An electron and a repulsive charge in a 135° sector with a Robin wall: Temple and Lehmann bounds

In effective atomic units, H = −½∇² + 1/r acts in the 2D continuum region r < 1, 0 < φ < 3π/4, with ∂ψ/∂r = −0.25ψ at r = 1 and ψ = 0 on the flat part of the boundary. The wave function is regular at r = 0. Enclose E, the lowest level with the angular factor sin(4φ/3). Levels are counted within that sector.

Bounds, including intermediate ones, are rounded outwards (lower ones down, upper ones up). Gaps and percentages come from the printed numbers.

If E < ρ ≤ E₂, the second level, then (H − E)(H − ρ) ≥ 0. That gives Temple's E ≥ ⟨H⟩ − variance/(ρ − ⟨H⟩) whenever ⟨H⟩ < ρ. Since 1/r ≥ 1, and the second level without it is at least 17.07, E₂ ≥ 18.07. Rounding down, take ρ = 18.

The angular factor is an eigenfunction of the angular Laplacian with eigenvalue −16/9. Put r = x and write the radial function as r^(4/3) f(x). On 0 < x < 1,
  Hf = [−3x f″ − 11f′ + 6f]/(6x).
The measure is x^(11/3) dx, and f needs f′(1) = −(19/12)f(1). The first three basis functions are
  f₁ = 31 − 19x,  Hf₁ = (395/6)/x − 19
  f₂ = 43x − 31x²,  Hf₂ = −(473/6)/x + 563/3 − 31x
  f₃ = 55x² − 43x³,  Hf₃ = −770/3 + (841/2)x − 43x²
i, j | ⟨fᵢ, fⱼ⟩ | ⟨fᵢ, Hfⱼ⟩ | ⟨Hfᵢ, Hfⱼ⟩
1, 1 | 124227/2380 | 169083/748 | 7542389/7392
1, 2 | 177363/3910 | 113427/595 | 92277601/125664
2, 2 | 242163/5980 | 9945081/54740 | 54031963/57120
1, 3 | 47655/1196 | 513495/3128 | 8308099/14280
2, 3 | 314739/8671 | 34651647/203320 | 169082377/164220
3, 3 | 398979/12064 | 5922639/34684 | 1652728507/1219920

Alone, f₁ has ⟨H⟩ = 657545/151833 ≈ 4.33071 and variance 0.7932. Subtracting 0.7932/13.67 ≈ 0.05802 gives E ≥ 4.2726.
The 2×2 secular equation ε² − 23.9402ε + 84.3200 ≈ 0 has roots 4.2914 and 19.649 (rounded up), so E ≤ 4.2914. Lehmann's vector, which maximizes the Temple bound, is near
  f = 3f₁ + 2f₂ = 93 + 29x − 62x²,
  Hf = (239/6)/x + 955/3 − 62x,
with ⟨H⟩ ≈ 4.292837 and variance 0.089523. Subtracting 0.089523/13.707 ≈ 0.006531 gives E ≥ 4.28630.
The 3×3 secular equation ε³ − 69.49245ε² + 1169.867ε − 3818.561 ≈ 0 has roots 4.2898, 19.461 and 45.743 (rounded up), so E ≤ 4.2898. Lehmann's vector is near
  f = 3f₁ + 3f₂ − f₃ = 93 + 72x − 148x² + 43x³,
  Hf = −39/x + 2288/3 − (1027/2)x + 43x²,
with ⟨H⟩ ≈ 4.290463 and variance 0.01221. Subtracting 0.01221/13.71 ≈ 0.000891 gives E ≥ 4.289572.

More polynomials close the gap, which is given relative to Δ = E₂ − E ≈ 15.0:
functions | Ritz upper | Temple with Ritz's vector | Lehmann lower | gap/Δ | seconds
1 | 4.331 | 4.272 | 4.272 | 0.0039 | 0.002
2 | 4.2914 | 4.2859 | 4.2863 | 3.4e-4 | 0.002
3 | 4.28973 | 4.28948 | 4.28958 | 1.0e-5 | 0.003
4 | 4.2896879 | 4.2896835 | 4.2896842 | 2.5e-7 | 0.004
6 | 4.28968746695 | 4.28968746623 | 4.28968746639 | 3.7e-11 | 0.006

The lower bound that each floor gives, with three functions (the last is min Hψ/ψ for a polynomial with one node):
floor | ρ | Lehmann
potential's minimum | 18.07 | 4.289585
local energy | 19.2 | 4.289667
At ρ = 18, raising the lower bound from 4.28958 to 4.28968746639 closes 72% of the 3-function gap.

Local-energy bounds on the same level with ∂ψ/∂r = −σψ at r = 1:
σ | lower | upper
0 | 3.903 | 3.904
1 | 5.282 | 5.283
10 | 9.264 | 9.265
∞ (ψ = 0) | 11.022 | 11.023